Counting the bound states of the well e^(−r) + 10e^(−2r)

In the continuum in three dimensions, H = −∇² + V(r) (ħ = 1, mass ½), with V(r) = −50(e^(−r) + 10e^(−2r)). For E = 0, −50 and −130, limit the number N(ℓ) of levels below E with angular momentum ℓ, and the total Σ(2ℓ + 1)N(ℓ).

Limits and their constants are rounded outwards to the digits shown (lower ones down, upper ones up), before being turned into whole counts. The tables' limits and the percentages come from the printed numbers.

In t = ln r, N(ℓ) counts the levels of −d²/dt² − q below −λ², where λ = ℓ + ½ and q = r²(E − V). At E = 0, q = 50r²(1 + 10e^(−r))e^(−r), which peaks at r ≈ 1.1. As q ≤ 87.25 ≤ 9.5², only ℓ ≤ 8 can count (Hardy). Each nodal interval needs its own share of ∫q₊^p dt, where q₊ = max(q, 0) (Bargmann for p = 1, otherwise Glaser–Martin–Grosse–Thirring):
∫q₊ dt = 175, times 1/2, gives N ≤ 87.50/λ
∫q₊² dt = 2268125/216 ≈ 10501, times 3/16, gives N ≤ 1969/λ³
∫q₊⁴ dt ≈ 5.5591×10⁷, times 945/8192, gives N ≤ 6413000/λ⁷
∫√q₊ dt ≈ 27.630, times 2/π, gives N ≤ 17.59, as V is monotonic (Calogero–Cohn)
Solvable wells in t, with y ∝ r^b, give both limits. Pöschl and Teller's c + Ay/(1 + y)² has ⌈(√(A + b²/4) − 2√(λ² − c))/b − ½⌉ levels. A negative count means none. Interval arithmetic proves:
(a) Aimed at ℓ = 6, y = (r/1.1)^(3/2) allows q ≥ −44.26 + 520y/(1 + y)², so N ≥ ⌈14.710 − 4√(λ² + 44.26)/3⌉.
(b) Aimed at ℓ = 0, y = (r/0.97)² allows q ≥ −4.12 + 340y/(1 + y)², so N ≥ ⌈8.733 − √(λ² + 4.12)⌉.
(c) Aimed at ℓ = 6, y = (r/1.1)² allows q ≤ 8.35 + 320y/(1 + y)², so N ≤ ⌈8.459 − √(λ² − 8.35)⌉ for λ² > 8.35.
(d) Aimed at ℓ = 0, y = (r/0.93)² allows q ≤ 0.02 + 440y/(1 + y)², so N ≤ ⌈10.000 − √(λ² − 0.02)⌉.
The table has the three integral limits that depend on λ, which are to be rounded down, and the lettered ones, which are to be rounded up. Then come the range that all the limits prove, Calogero and Cohn's included, and the true N from a validated node count.
ℓ | p=1 | p=2 | p=4 | (a) | (b) | (c) | (d) | proved | N
0 | 175 | 15800 | 821000000 | 5.81 | 6.64 | none | 9.53 | 7–10 | 9
1 | 58.4 | 584 | 376000 | 5.61 | 6.20 | none | 8.51 | 7–9 | 8
2 | 35.0 | 127 | 10600 | 5.23 | 5.51 | none | 7.51 | 6–8 | 7
3 | 25.0 | 45.93 | 997 | 4.68 | 4.68 | 6.49 | 6.51 | 5–7 | 6
4 | 19.5 | 21.7 | 172 | 4.0009 | 3.79 | 5.01 | 5.51 | 5–6 | 5
5 | 15.91 | 11.9 | 42.2 | 3.20 | 2.87 | 3.78 | 4.51 | 4 | 4
6 | 13.5 | 7.17 | 13.1 | 2.30 | 1.92 | 2.64 | 3.51 | 3 | 3
7 | 11.7 | 4.67 | 4.81 | 1.34 | 0.96 | 1.54 | 2.51 | 2 | 2
8 | 10.3 | 3.21 | 2.01 | 0.31 | −0.01 | 0.47 | 1.51 | 1 | 1
The total, 285, is bracketed by 7 + 21 + 30 + 35 + 45 + 44 + 39 + 30 + 17 = 268 and 10 + 27 + 40 + 49 + 54 + 44 + 39 + 30 + 17 = 310. For ℓ ≤ 8, Bargmann alone allows 1539, and all the integrals 731. Numerically, as λ rises from ½, N drops at λ ≈ 0.541, 1.785, 2.909, 3.970, 4.992, 5.988, 6.966, 7.929 and 8.880. These have Σλ ≈ 43.960 and Σλ³ ≈ 1968.9, which are 50% and 99.99% of their Lieb–Thirring limits, 87.50 and 1969.

At E = −50, q = 50r²(−1 + e^(−r) + 10e^(−2r)), which peaks at r ≈ 0.71 and vanishes at 1.31. As q ≤ 48.12 ≤ 7.5², only ℓ ≤ 6 can count. The integrals are about 67.9901, 2279.2, 3714700 and 14.438, so N ≤ 33.996/λ, 427.4/λ³, 428600/λ⁷ and 9.20.
Morse's c + A(2y − y²) has ⌈(√A − √(λ² − c))/|b| − ½⌉ levels.
(a) Aimed at ℓ = 4, y = r/0.71 allows q ≥ −24.18 + 71(2y − y²), so N ≥ ⌈7.926 − √(λ² + 24.18)⌉.
(b) Aimed at ℓ = 0, y = (r/0.75)^(3/2) allows q ≥ −0.65 + 48(2y − y²), so N ≥ ⌈4.118 − 2√(λ² + 0.65)/3⌉.
(c) Aimed at ℓ = 4, y = (r/0.64)³ allows q ≤ 9.47 + 172y/(1 + y)², so N ≤ ⌈3.901 − 2√(λ² − 9.47)/3⌉ for λ² > 9.47.
(d) Aimed at ℓ = 0, y = (r/0.66)² allows q ≤ 0.03 + 196y/(1 + y)², so N ≤ ⌈6.518 − √(λ² − 0.03)⌉.
ℓ | p=1 | p=2 | p=4 | (a) | (b) | (c) | (d) | proved | N
0 | 67.992 | 3420 | 54900000 | 2.98 | 3.48 | none | 6.05 | 4–7 | 4
1 | 22.7 | 127 | 25100 | 2.78 | 2.98 | none | 5.03 | 3–6 | 4
2 | 13.6 | 27.4 | 703 | 2.40 | 2.36 | none | 4.03 | 3–5 | 3
3 | 9.72 | 9.97 | 66.7 | 1.89 | 1.72 | 2.79 | 3.03 | 2–3 | 3
4 | 7.56 | 4.70 | 11.5 | 1.26 | 1.07 | 1.72 | 2.03 | 2 | 2
5 | 6.19 | 2.57 | 2.82 | 0.54 | 0.41 | 0.87 | 1.03 | 1 | 1
6 | 5.24 | 1.56 | 0.88 | −0.23 | −0.25 | 0.09 | 0.03 | 0 | 0
The total, 81, is bracketed by 4 + 9 + 15 + 14 + 18 + 11 = 71 and 7 + 18 + 25 + 21 + 18 + 11 = 100.

At E = −130, q = 10r²(−13 + 5e^(−r) + 50e^(−2r)), which peaks at r ≈ 0.46 and vanishes at 0.771. As q ≤ 21.34 ≤ 5.5², only ℓ ≤ 4 can count. The integrals are about 27.419, 402.38, 127953 and 8.9030, so N ≤ 13.71/λ, 75.45/λ³, 14770/λ⁷ and 5.67.
(a) Aimed at ℓ = 3, y = (r/0.46)^(5/4) allows q ≥ −6.88 + 28(2y − y²), so N ≥ ⌈3.733 − 4√(λ² + 6.88)/5⌉.
(b) Aimed at ℓ = 0, y = (r/0.46)^(3/2) allows q ≥ −0.81 + 21(2y − y²), so N ≥ ⌈2.555 − 2√(λ² + 0.81)/3⌉.
(c) Aimed at ℓ = 3, y = (r/0.43)⁴ allows q ≤ 7.88 + 60y/(1 + y)², so N ≤ ⌈1.500 − √(λ² − 7.88)/2⌉ for λ² > 7.88.
(d) Aimed at ℓ = 0, y = (r/0.35)^(5/2) allows q ≤ 0.14 + 108y/(1 + y)², so N ≤ ⌈3.687 − 4√(λ² − 0.14)/5⌉.
ℓ | p=1 | p=2 | p=4 | (a) | (b) | (c) | (d) | proved | N
0 | 27.5 | 604 | 1900000 | 1.59 | 1.86 | none | 3.43 | 2–4 | 3
1 | 9.14 | 22.4 | 865 | 1.31 | 1.38 | none | 2.53 | 2–3 | 2
2 | 5.49 | 4.83 | 24.2 | 0.83 | 0.78 | none | 1.71 | 1–2 | 1
3 | 3.92 | 1.76 | 2.30 | 0.23 | 0.14 | 0.46 | 0.91 | 1 | 1
4 | 3.05 | 0.83 | 0.40 | −0.44 | −0.51 | −0.25 | 0.10 | 0 | 0
The total, 21, is bracketed by 2 + 6 + 5 + 7 = 20 and 4 + 9 + 10 + 7 = 30.